The mixture A₄B₂C in a two-dimensional trap, with Gaussian forces

Four bosons A of mass 2, two bosons B of mass 3 and one particle C of mass 2 move in ℝ², each with p²/2m + ½mx² (ħ = ω = 1). A pair at distance r has V = 0.5 exp(−r²/4) for AA, V = −0.5 exp(−r²/4) for AB, V = 0.5 exp(−r²/4) for AC, V = 0.5 exp(−r²/4) for BB and V = 0.5 exp(−r²/4) for BC. E is the ground-state energy.

Bounds, including those on the pairs' levels, are rounded outwards (lower ones down, upper ones up). The gap and percentages come from the printed numbers.

The total mass is 8 + 6 + 2 = 16. Post's identity makes H − 1 a sum of pair terms ½wp² + ½kr² + V, with k = mm′/16 and w = (m + m′)²/(16mm′). Bazley's projection certifies their levels.
pair | number | k | w | √(wk) | first order | level ≥
AA | 6 | 1/4 | 1/4 | 0.2500 | 0.2500 + 0.4000 | 0.6334
AB | 8 | 3/8 | 25/96 | 0.3125 | 0.3125 − 0.4138 | −0.1085
AC | 4 | 1/4 | 1/4 | 0.2500 | 0.2500 + 0.4000 | 0.6334
BB | 1 | 9/16 | 1/4 | 0.3750 | 0.3750 + 0.4286 | 0.7978
BC | 2 | 3/8 | 25/96 | 0.3125 | 0.3125 + 0.4138 | 0.7164
So E ≥ 1 + 6 × 0.6334 − 8 × 0.1085 + 4 × 0.6334 + 0.7978 + 2 × 0.7164 = 8.6966.

The internal kinetic energy of A₄ and B₂ can be reshared, since any normalized mix of pᵢ − P/N, pⱼ − P′/N′ and two species' relative momentum is conjugate to r, with P and P′ their total momenta. A share s from N bosons of total mass M gives like pairs w = 4s/M, and n unlike pairs √w = Σ√(s(N − 1)²/Mn) + √((M + M′)²/16MM′n). A gives 0.242 (was 1/2) to AA, 0.689 (was 3/8) to AB and 0.069 (was 1/8) to AC; B gives 0.692 (was 1/2) to AB, 0.239 (was 3/8) to BB and 0.069 (was 1/8) to BC (0.53 s to optimize).
pair | w, rounded down | √(wk) | first order | level ≥
AA | 0.242 × 1/2 ≥ 0.12100 | 0.1739 | 0.1739 + 0.4259 | 0.5839
AB | [√(0.689 × 9/64) + √(0.692 × 1/48) + √(49/1536)]² ≥ 0.37203 | 0.3735 | 0.3735 − 0.4003 | −0.0345
AC | [√(0.069 × 9/32) + √(25/256)]² ≥ 0.20412 | 0.2259 | 0.2259 + 0.4079 | 0.6173
BB | 0.239 × 2/3 ≥ 0.15933 | 0.2994 | 0.2994 + 0.4413 | 0.7354
BC | [√(0.069 × 1/12) + √(1/6)]² ≥ 0.23433 | 0.2964 | 0.2964 + 0.4175 | 0.7041
Now E ≥ 1 + 6 × 0.5839 − 8 × 0.0345 + 4 × 0.6173 + 0.7354 + 2 × 0.7041 = 8.8402.

From above take exp(−½Σar²), with a = 0.18 for AA, 0.46 for AB, 0.17 for AC, 0.48 for BB and 0.28 for BC. A pair has ⟨r²⟩ = R and ⟨exp(−r²/4)⟩ = (1 + R/4)^(−1), where R is its resistance in a network of conductances a. Modes within A have stiffness 4 × 0.18 + 2 × 0.46 + 1 × 0.17 = 1.81 and within B have stiffness 4 × 0.46 + 2 × 0.48 + 1 × 0.28 = 3.08. Energies are rounded up.
pair | R | (1/2)a(1/m + 1/m′) | (1/2)kR | ⟨V⟩ | all such pairs
AA | 2/1.81 ≈ 1.105 | 0.09000 | 0.13813 | 0.39178 | 3.71946
AB | (3/4)/1.81 + (1/2)/3.08 + 1/3.987 ≈ 0.8275 | 0.19167 | 0.15516 | −0.41429 | −0.53968
AC | (3/4)/1.81 + 1/1.166 ≈ 1.272 | 0.08500 | 0.15900 | 0.37937 | 2.49348
BB | 2/3.08 ≈ 0.64935 | 0.16000 | 0.18263 | 0.43017 | 0.77280
BC | (1/2)/3.08 + 1/1.133945 ≈ 1.044215 | 0.11667 | 0.19580 | 0.39650 | 1.41794
With the centre of mass, E ≤ 8.8640.

So 8.8402 ≤ E ≤ 8.8640. The gap 0.0238 is 0.28% of the trial state's Σ|⟨V⟩| = 8.41, and resharing closed 86% of Post's. Gaussians of the unrounded widths overshoot the reshared levels by totals of 0.0046 for AA, 0.0013 for AB, 0.0052 for AC, 0.0001 for BB and 0.0008 for BC, leaving 0.0118 for the trial state's extra kinetic energy and rounding. Repulsion wins, as E is above the free 7.

Changing only AB gives:
V for AB | A's share to AB | Post | reshared | upper
0.5 exp(−r²/4) | 0.44 | 15.295 | 15.300 | 15.316
−0.25 exp(−r²/4) | 0.643 | 10.393 | 10.489 | 10.509
−exp(−r²/4) | 0.758 | 5.242 | 5.490 | 5.523